The equation of state of the site-dependent Hubbard model on a chain with four-rings and four sites per cell

Spin-½ electrons move on an infinite one-dimensional lattice with sites A, B, C and D in each cell. Each cell's bonds, with the far end's cell offset in brackets, are of four types:
  α: A–D
  β: B–C
  γ: C–D
  δ: C–D(1), D–C(1)
Coordination numbers are 1 for A and B, and 4 for C and D.

  H = −Σ_bonds t T_ij + Σ_sites U d_i,

with T_ij = Σ_σ (c†_iσ c_jσ + h.c.), n_i = n_i↑ + n_i↓ and d_i = n_i↑ n_i↓. Here t = 1; U = 0 on A and C; U = 4 on B and D. Let e(n) be the ground-state energy per site at n electrons per site. What do bounds on it prove about the chemical potential, the charge gap at n = 1/2 and phase separation?

Bounds are rounded outwards (lower ones down, upper ones up), and the lines' intercepts down. Percentages come from the printed numbers.

Lower bounds come from Anderson's argument. In a symmetry-averaged state equivalent terms have equal means, so one cell of H − μ Σ n_i has the same mean as any cluster operator h with the same total coefficient for each type of term. That mean is at least the lowest level of h over all particle numbers, or the sum of these if several clusters share h. The coefficients are optimized on the sites A0 B0 C0 D0 (I) and C0 D0 C1 D1 (II), and then on C0 D0 A1 B1 C1 D1 C2 D2, there with T_ij and S_i·S_j allowed on further pairs (S_i the spin at i), in 5 s a point. Sites are named by position, so B1 is site B of cell 1. Upper bounds are from matrix-product states of bond dimension up to 56. The gap between the two is given relative to the energy that the upper bound gains over uncorrelated sites, filled at random so as to minimize just the on-site terms.

At n = 1/2, with sites numbered from 1 as listed, the coefficients on four sites, at μ = −1.31, round to
  h on I = −T_14 − T_23 − 0.01 T_34 + 4 d_2 − 0.02 d_4 + 1.31 n_1 + 1.31 n_2 + 0.55 n_3 + 0.77 n_4.
  h on II = −0.99(T_12 + T_34)/2 − 2(T_14 + T_23)/2 + 4.02(d_2 + d_4)/2 + 0.76(n_1 + n_3)/2 + 0.54(n_2 + n_4)/2.
With 0, 1, 2, … electrons the lowest levels are about 0.00, −0.140, −0.139, −0.141, −0.101, 1.97, 4.04, 6.35, 11.86 on I; 0.00, −1.17, −2.175, −2.175, −2.10, −0.95, 0.72, 3.52, 6.62 on II. The proved minima give e ≥ [−0.1406 − 2.1754 − 1.31 × 2]/4 = −1.234.

The table's other lower bounds, including all those on 8 sites, come from separate certificates that are not shown. Unless stated otherwise, what follows uses the better lower bound in each row. Each certificate holds at every density, as a line of slope μ below e(n).
n | lower bound, 4 sites | lower bound, 8 sites | upper bound | uncorrelated sites | gap | the better bound's line
1/8 | −0.413 | −0.407 | −0.382 | 0 | 6.5% | −0.018 − 3.117n
1/4 | −0.794 | −0.692 | −0.637 | 0 | 8.6% | −0.326 − 1.464n
1/2 | −1.234 | −1.026 | −0.917 | 0 | 12% | −0.469 − 1.114n
3/4 | −1.531 | −1.148 | −1.036 | 0 | 11% | −1.105 − 0.058n
1 | −1.732 | −1.148 | −1.091 | 0 | 5.2% | −1.494 + 0.346n
5/4 | −1.256 | −0.947 | −0.856 | 0 | 11% | −3.16 + 1.77n
3/2 | −0.551 | −0.338 | −0.297 | 0 | 14% | −5.483 + 3.43n
13/8 | −0.040 | 0.146 | 0.192 | 0.500 | 15% | −6.439 + 4.052n
7/4 | 0.592 | 0.663 | 0.714 | 1.000 | 18% | −6.701 + 4.208n
Exactly, e(0) = 0 and e(2) = 2.

Since e is convex, its slopes on either side of n lie between those of any chords to a lower and a higher density. The best chords give:
  n = 1/8: μ ≥ (−0.407 − 0)/0.125 ≥ −3.26 and μ ≤ (−0.637 + 0.407)/0.125 ≤ −1.84
  n = 1/4: μ ≥ (−0.692 + 0.382)/0.125 ≥ −2.48 and μ ≤ (−0.917 + 0.692)/0.25 ≤ −0.90
  n = 1/2: μ ≥ (−1.026 + 0.637)/0.25 ≥ −1.56 and μ ≤ (−1.091 + 1.026)/0.5 ≤ −0.13
  n = 3/4: μ ≥ (−1.148 + 0.917)/0.25 ≥ −0.93 and μ ≤ (−1.091 + 1.148)/0.25 ≤ 0.23
  n = 1: μ ≥ (−1.148 + 1.036)/0.25 ≥ −0.45 and μ ≤ (−0.856 + 1.148)/0.25 ≤ 1.17
  n = 5/4: μ ≥ (−0.947 + 1.091)/0.25 ≥ 0.57 and μ ≤ (−0.297 + 0.947)/0.25 ≤ 2.60
  n = 3/2: μ ≥ (−0.338 + 0.856)/0.25 ≥ 2.07 and μ ≤ (0.714 + 0.338)/0.25 ≤ 4.21
  n = 13/8: μ ≥ (0.146 + 0.297)/0.125 ≥ 3.54 and μ ≤ (0.714 − 0.146)/0.125 ≤ 4.55
  n = 7/4: μ ≥ (0.663 + 0.297)/0.25 ≥ 3.84 and μ ≤ (2 − 0.663)/0.25 ≤ 5.35
The charge gap at n = 1/2, the jump of the slope, is at most −0.13 + 1.56 = 1.43. Chords cannot show that it is positive.

If two densities coexist, e is linear between them. That rules out these pairs, and any that enclose them:
  0 and 1/4: mixed with weights 1/2 and 1/2, they have energy at least −0.346, but e(1/8) ≤ −0.382;
  1/8 and 1/2: mixed with weights 2/3 and 1/3, they have energy at least −0.614, but e(1/4) ≤ −0.637;
  1/4 and 1: mixed with weights 2/3 and 1/3, they have energy at least −0.844, but e(1/2) ≤ −0.917;
  3/4 and 5/4: mixed with weights 1/2 and 1/2, they have energy at least −1.048, but e(1) ≤ −1.091;
  1 and 3/2: mixed with weights 1/2 and 1/2, they have energy at least −0.743, but e(5/4) ≤ −0.856;
  5/4 and 13/8: mixed with weights 1/3 and 2/3, they have energy at least −0.219, but e(3/2) ≤ −0.297;
  13/8 and 2: mixed with weights 2/3 and 1/3, they have energy at least 0.764, but e(7/4) ≤ 0.714.

At a given μ the density minimizes e − μn. A line a + sn and a trial value Φ of e − μn then require a + (s − μ)n ≤ Φ.
  At μ = −1.5 the state with n = 1/4 reaches −0.262, so n ≥ (−0.262 + 0.018)/(−3.117 + 1.5) ≥ 0.15 and n ≤ (−0.262 + 0.469)/(−1.114 + 1.5) ≤ 0.54.
  At μ = 0 the state with n = 1 reaches −1.091, so n ≥ (−1.091 + 0.469)/(−1.114) ≥ 0.55 and n ≤ (−1.091 + 1.494)/0.346 ≤ 1.17.
  At μ = 1.5 the state with n = 5/4 reaches −2.731, so n ≥ (−2.731 + 1.494)/(0.346 − 1.5) ≥ 1.07 and n ≤ (−2.731 + 5.483)/(3.43 − 1.5) ≤ 1.43.
  At μ = 2.5 the state with n = 3/2 reaches −4.047, so n ≥ (−4.047 + 3.160)/(1.77 − 2.5) ≥ 1.21 and n ≤ (−4.047 + 6.439)/(4.052 − 2.5) ≤ 1.55.